Error bounds on the dipole moment μ_z of 1,3-dioxolane

1,3-Dioxolane, C₃H₆O₂, has the SMILES C1COCO1, whose order numbers its heavy atoms. The conformer taken has these (x, y, z) in Å and their images under (x, y) → (−x, −y): C1 (0.21, 0.73, −0.78), O3 (0.13, −1.14, 0.54), C4 (0, 0, 1.37), H on C1 (1.29, 0.84, −0.96), H on C1 (−0.34, 1.36, −1.49), H on C4 (−0.90, −0.06, 2.00). Ĥ is the Coulomb Hamiltonian of 8 electrons (32 more are frozen) in 8 orbitals: 8b² 10a² 11a² 9b² of Hartree–Fock (RHF) in cc-pVDZ, and the span of their 4 most occupied MP2 natural virtuals. Its rounded integrals define a finite-basis problem, not the continuum one. Energies are in mEh, with totals counted from E(RHF) = −266.810 Eh. The Fock levels are 8b −512, 10a −500, 11a −442, 9b −415, 12a 826, 10b 848, 11b 973 and 13a 1132. Percentages are uncertified weights of vectors in excitations i → a of the RHF determinant (only the largest are listed).

ψ is the lowest of 900 ¹A states (in C₂), and A is the dipole moment μ_z, Σqz over all charges q, about the centre of nuclear charge (in D). Operators are projected on these states. Enclose ⟨A⟩ in ψ from the means E, a and standard deviations σ, Δ of Ĥ, A in trial states φ: Ritz vectors in the Hartree–Fock determinant's Krylov spaces. A sharp floor under the second level may be used. Bounds are rounded outwards. Widths are taken from the printed bounds; other table entries, intermediate steps and diagnostics use unrounded values.

As an exception, ratios quoted in the text come from the printed numbers. Bounds on sin θ and the margin after ± are rounded up, and the worst-case cos θ down.

The one-electron matrix of A has the rounded eigenvalues −2.95, −1.89, −1.86, −1.5, −1.17, 1.27, 1.39, 3.23, and the frozen electrons add −0.81. Filling the unrounded ones from either end with 4 pairs gives A₋ = −17.3 ≤ A ≤ A₊ = 8.7. Shell by shell, RHF gives −0.814 (frozen electrons) − 2×1.811 (8b) + 2×3.117 (10a) + 2×1.360 (11a) − 2×2.912 (9b) ≈ −1.31. The determinant's Δ² = 2×0.544² (11a → 13a) + 2×0.413² (8b → 10b) + 2×0.356² (8b → 11b) + 2×0.333² (10a → 12a) + 2×0.159² (9b → 11b) + 2×0.148² (11a → 12a) + … ≈ 1.23², and its σ² = 301² is 14% 8b 9b → 12a 13a, 12% 8b² → 12a² and 9.4% 8b 11a → 12a 10b. The second ¹A level (87% 11a → 12a), rounded down, is β = 851. A verified Cholesky factorization of Ĥ − β plus a rank-one term proves that only ψ lies below it (this step needs the whole matrix, and is not timed below).

Write ψ = φ cos θ + χ sin θ, with χ ⊥ φ. Any admixture of levels above β adds to the spread of φ's energy, so (Temple, Eckart) tan θ ≤ σ/(β − E), which for Krylov 2 is 54.28/(851 + 37.1): at worst, sin θ = 0.06101 and cos θ = 0.9981. If B ⪰ 0 has mean b in φ, Cauchy–Schwarz gives ⟨B⟩ ≥ ⟨ψ|B|φ⟩²/b ≥ (b cos θ − Δ sin θ)²/b for a positive bracket (Weinhold). Here a = −1.31 and Δ = 1.244. For B = A + 17.3 the bracket is 15.99×0.9981 − 1.244×0.06101 = 15.88, so ⟨A⟩ ≥ −17.3 + 15.88²/15.99 ≈ −1.53. For B = 8.7 − A the bracket is 10.01×0.9981 − 1.244×0.06101 = 9.92, so ⟨A⟩ ≤ 8.7 − 9.92²/10.01 < −1.12. Without Δ, the bound a ± (A₊ − A₋) sin θ = −1.31 ± 1.59 is 7.8 times as wide.

The same steps for each trial state, with the milliseconds taken to find it, give:
φ | dimension | ms | E | σ | a | Δ | sin θ ≤ | lower | upper
RHF | 1 | <0.1 | 0.0 | 301 | −1.31 | 1.23 | 0.334 | −3.9 | 0.6
Krylov 2 | 2 | 0.8 | −37.1 | 54.3 | −1.31 | 1.24 | 0.0611 | −1.53 | −1.12
Krylov 4 | 4 | 2 | −37.9 | 7.88 | −1.320 | 1.25 | 0.00887 | −1.344 | −1.296
Krylov 6 | 6 | 2 | −37.9 | 1.96 | −1.322 | 1.25 | 0.00221 | −1.328 | −1.316
Krylov 8 | 8 | 3 | −37.9 | 0.524 | −1.3225 | 1.25 | 0.000590 | −1.3240 | −1.3210
Krylov 12 | 12 | 5 | −37.9 | 0.0401 | −1.32237 | 1.25 | 4.52×10⁻⁵ | −1.32249 | −1.32225

The RHF value, −1.306555, is first excluded by Krylov 6, and Krylov 12 proves that correlation in this space lowers ⟨A⟩ by 0.01569 to 0.01594 D. ⟨A⟩ is negative, as Krylov 2 is the first to prove. The width at Krylov 12 is 1.5% of 0.0158, the distance from RHF's −1.3066 to the uncertified true −1.3224.

Diagonalization (uncertified) gives E₀ = −37.91 and ⟨A⟩ = −1.322369, and locates the slack. For some of the trial states, the table compares the bound on sin θ that an exact E₀ would allow with the true value, and then shows what the error χ is made of and how much it changes ⟨A⟩:
φ | E − E₀ | Eckart's √((E − E₀)/(β − E₀)) | true sin θ | χ | unsigned cosine of χ and (A − a)φ | linear term, sin 2θ ⟨χ, Aφ⟩ | ⟨A⟩ − a
Krylov 2 | 0.84 | 0.031 | 0.017 | 46% doubles | 0.17 | −0.0073 | −0.0075
Krylov 4 | 0.019 | 0.0047 | 0.0033 | 69% singles | 0.31 | −0.0025 | −0.0025
Krylov 6 | 0.0015 | 0.0013 | 0.0010 | 84% singles | 0.19 | −0.00049 | −0.00049
Krylov 8 | 0.00011 | 0.00036 | 0.00027 | 70% singles | 0.19 | 0.00013 | 0.00013

At Krylov 4, the bound on sin θ is 2.7 times the truth: it allows for an error only 889 above E₀, while the root-mean-square excitation is 2410.

With Krylov 12's sin θ ≤ 4.52×10⁻⁵, other observables are bounded too:
observable | range | RHF | a | Δ | lower | upper
occupation of 12a, the number of electrons in that orbital | [0, 2] | 0 | 0.011170 | 0.126 | 0.011159 | 0.011182
spatial extent, Σr² over the 8 active electrons, about the centre of nuclear charge (in a₀²) | [52.8, 92.9] | 77.595 | 77.5134 | 6.23 | 77.5128 | 77.5140